The spinless Salpeter equation for two massless quarks in a Martin-type power law

In the continuum in three dimensions (ħ = c = 1, r in GeV⁻¹), H = 2|p| + V(r), with V = 7r^(1/10) − 8. Bound the lowest level E for ℓ = 0, 1 and 2. Gaps are relative to the kinetic energy.

Bounds are rounded outwards (lower ones down, upper ones up). Gaps and other percentages come from the printed numbers.

Two local substitutes for the root give lower bounds. One is Herbst's inequality, which in the sector ℓ is |p| ≥ C/r with C = 2Γ(ℓ/2 + 1)²/Γ(ℓ/2 + ½)². The other uses that the square root is operator monotone: for any φ(r), p² ≥ M = φ′ + (2ℓ + 2)φ/r − φ², so H ≥ V + 2√M if M ≥ 0. From above, the root lies below each tangent (p² + μ²)/(2μ), which gives a Schrödinger operator, and Ritz's method can take it exactly in momentum space. All bounds are proved in interval arithmetic. Brackets show the gap to the best bound on the other side.

For ℓ = 0, where the kinetic energy is about 0.776 (uncertified):
- With C = 2/π, V + 2C/r ≥ 0.1303, with its minimum at r ≈ 1.7, so E ≥ 0.130 (52%).
- φ = 0.99/(2 + r) gives M = 1.98/(r(2 + r)) − 1.9701/(2 + r)² and E ≥ 0.205 (43%), tightest at r ≈ 1.9.
- φ = 0.22/(2 + r) + 0.777r/(4 + r²) gives M = 0.44/(r(2 + r)) + 2.331/(4 + r²) − 0.2684/(2 + r)² − 0.34188r/((2 + r)(4 + r²)) − 2.157729r²/(4 + r²)² and E ≥ 0.323 (27%), tightest at r ≈ 0.39 and 2.5.
- The best φ solves a Klein–Gordon problem: a validated node count shows p² ≥ max(0.394 − V, 0)²/4, so E ≥ 0.394 (18%).
- The tangent μ = 0.39 adds 0.39 to the level of p²/0.39 + V, at most 0.2462, so E ≤ 0.637 (31%).
- The radial function e^(−0.46r) has ⟨V⟩ ≈ −0.2439 and ⟨p²⟩ = 0.2116, so Jensen's inequality would put its kinetic term below 0.9200. Its momentum density, ∝ p²/(p² + 0.2116)⁴, gives about 0.7809, so E ≤ 0.537 (18%).
- Polynomials of 4, 6 and 8 terms times e^(−0.5r) give E ≤ 0.53594, 0.53585 and 0.53584 (1 s).
So 0.394 ≤ E ≤ 0.53584, a gap of 18%. The last Ritz step gained under 0.1% of that.

For ℓ = 1, where the kinetic energy is about 0.822 (uncertified):
- With C = π/2, V + 2C/r ≥ 0.826, with its minimum at r ≈ 3.9, so E ≥ 0.826 (27%).
- φ = 2.9/(5 + r) gives M = 11.6/(r(5 + r)) − 11.31/(5 + r)² and E ≥ 0.895 (19%), tightest at r ≈ 4.0.
- φ = 0.75/(5 + r) + 0.15r e^(−0.2r) gives M = 0.75e^(−0.2r) − 0.03r e^(−0.2r) + 3/(r(5 + r)) − 0.0225r²e^(−0.4r) − 0.225r e^(−0.2r)/(5 + r) − 1.3125/(5 + r)² and E ≥ 0.992 (6.7%), tightest at r ≈ 6.2.
- The best φ gives E ≥ 1.015 (3.9%).
- The tangent μ = 0.41 adds 0.41 to the level of p²/0.41 + V, at most 0.7023, so E ≤ 1.113 (12%).
- The radial function r e^(−0.45r) has ⟨V⟩ ≈ 0.2330 and ⟨p²⟩ = 0.2025, so Jensen's inequality would put its kinetic term below 0.9000. Its momentum density, ∝ p⁴/(p² + 0.2025)⁶, gives about 0.8149, so E ≤ 1.048 (4.0%).
- Polynomials of 4, 6 and 8 terms times r e^(−0.5r) give E ≤ 1.04735, 1.04732 and 1.04732 (1.1 s).
So 1.015 ≤ E ≤ 1.04732, a gap of 3.9%. The last Ritz step gained under 0.1% of that.

For ℓ = 2, where the kinetic energy is about 0.852 (uncertified):
- With C = 8/π, V + 2C/r ≥ 1.2223, with its minimum at r ≈ 6.1, so E ≥ 1.222 (18%).
- φ = 4.7/(5 + r) gives M = 28.2/(r(5 + r)) − 26.79/(5 + r)² and E ≥ 1.276 (12%), tightest at r ≈ 6.7.
- φ = 2/(5 + r) + 0.0596r e^(−0.1r) gives M = 0.4172e^(−0.1r) − 0.00596r e^(−0.1r) − 0.00355216r²e^(−0.2r) + 12/(r(5 + r)) − 0.2384r e^(−0.1r)/(5 + r) − 6/(5 + r)² and E ≥ 1.335 (4.7%), tightest at r ≈ 5.4.
- The best φ gives E ≥ 1.361 (1.7%).
- The tangent μ = 0.43 adds 0.43 to the level of p²/0.43 + V, at most 0.9937, so E ≤ 1.424 (7.4%).
- The radial function r² e^(−0.46r) has ⟨V⟩ ≈ 0.5189 and ⟨p²⟩ = 0.2116, so Jensen's inequality would put its kinetic term below 0.9200. Its momentum density, ∝ p⁶/(p² + 0.2116)⁸, gives about 0.8568, so E ≤ 1.376 (1.8%).
- Polynomials of 4, 6 and 8 terms times r² e^(−0.5r) give E ≤ 1.37535, 1.37534 and 1.37534 (1.5 s).
So 1.361 ≤ E ≤ 1.37534, a gap of 1.7%. The last Ritz step gained under 0.1% of that.

The step from ℓ = 0 to ℓ = 1 is therefore between 0.47 and 0.66 GeV.